Si–D stretches of fluoro(trichloromethyl)silane, deuterated, with 2 quanta

In fluoro(trichloromethyl)silane (SMILES F[SiH2]C(Cl)(Cl)Cl), take 2 Si–D bonds that share their Si atom (with D in place of H), and no other motion. With Δrᵢ a bond's extension and Morse parameters a = 1.46 Å⁻¹, let xᵢ = aᵢΔrᵢ ∈ ℝ, pᵢ = −i∂/∂xᵢ and yᵢ = 1 − exp(−xᵢ). Masses, angles and B3LYP/def2-SVP force constants, rounded, give in cm⁻¹

H = 19.1(p₁² + p₂²) − 1.05p₁p₂ + 35700(y₁² + y₂²) + 420y₁y₂.

With eigenvalues E₀ ≤ E₁ ≤ … counted by multiplicity, enclose the cluster E₃ to E₅, in which the bonds share 2 quanta. All claims are about this model, not about experiment.

Bounds, including derived ones and the highest Ritz value, are rounded outwards (lower ones down, upper ones up), and the fraction paid for each cross term is rounded up. Percentages come from the printed numbers.

Uncoupled, the Morse levels are 1651.508(v + ½) − 19.1(v + ½)². In products of those states the cluster's diagonal energies are 4830.7 for |20⟩, |02⟩; 4869.1 for |11⟩. Moving one quantum gives elements such as ⟨20|H|11⟩ = −23.9; for harmonic bonds 1 and 2 with a single quantum it would be −0.525·43.23 + 210/43.23 = −17.8, where 43.23 is √(35700/19.1). The eigenvalues of this block are the usual local-mode estimate, and are not bounds.

To count levels, pay for each cross term out of its two squares (2|ab| ≤ a² + b²). That leaves 0.972 of the pᵢ² terms and 0.994 of the yᵢ² terms, so H is at least a sum of Morse oscillators with levels 1623.331(v + ½) − 18.5652(v + ½)². It gives E₃ ≥ 4749.3, which is 60.7 too low. But it has just 6 states with at most 2 quanta, and the lowest of the others, |03⟩, proves E₆ ≥ 6261.2.

That is 1372 above the highest Ritz value in those 6 products, 4888.84, so Temple's inequality, with that Ritz vector's variance, gives E₅ ≥ 4886.91. For the other levels it would divide by spacings inside the cluster. Lehmann's method needs only the outer gap: if (H − λ)(H − 6261.2) is negative on a j-dimensional space, then E_(6−j) > λ. The table gives the distance between Lehmann's and Ritz's bounds before rounding (but with their floating-point margins), for three levels and for the widest in the cluster, which is also given relative to the cluster's spread of 78.0.

quanta in the basis | functions | E₀ | E₃ | E₅ | widest | widest/spread | time
≤ 2 | 6 | 0.0075 | 1.6 | 1.9 | 1.9 | 2.4% | 20 ms
≤ 4 | 15 | 1.3×10⁻⁵ | 0.17 | 0.071 | 0.17 | 0.22% | 20 ms
≤ 6 | 28 | 9.4×10⁻⁸ | 0.00039 | 0.00043 | 0.00043 | 0.00055% | 20 ms
≤ 8 | 45 | 2.2×10⁻⁸ | 3.5×10⁻⁶ | 4.0×10⁻⁶ | 4.3×10⁻⁶ | 5.5×10⁻⁶% | 30 ms

The best enclosures are 1641.78787 ≤ E₀ ≤ 1641.78788 and the following. The last column is the Ritz state's weight on products with all quanta in one bond, uncertified.

level | enclosure | block's eigenvalue | which is | weight
E₃ | [4809.98892, 4809.98893] | 4810.670 | too high | 0.75
E₄ | [4830.37831, 4830.37832] | 4831.054 | too high | 1.00
E₅ | [4888.00637, 4888.00638] | 4888.669 | too high | 0.25

The same calculation encloses the lower clusters. The lowest 2 levels of a cluster span [34.457, 34.458] with 1 quantum and [20.389, 20.390] with 2. So for these Si–D bonds the span provably shrinks from 1 to 2 quanta.

Gaps and ratios use the printed bounds unless stated. Intermediate decimals and uncertified values are each rounded from full precision.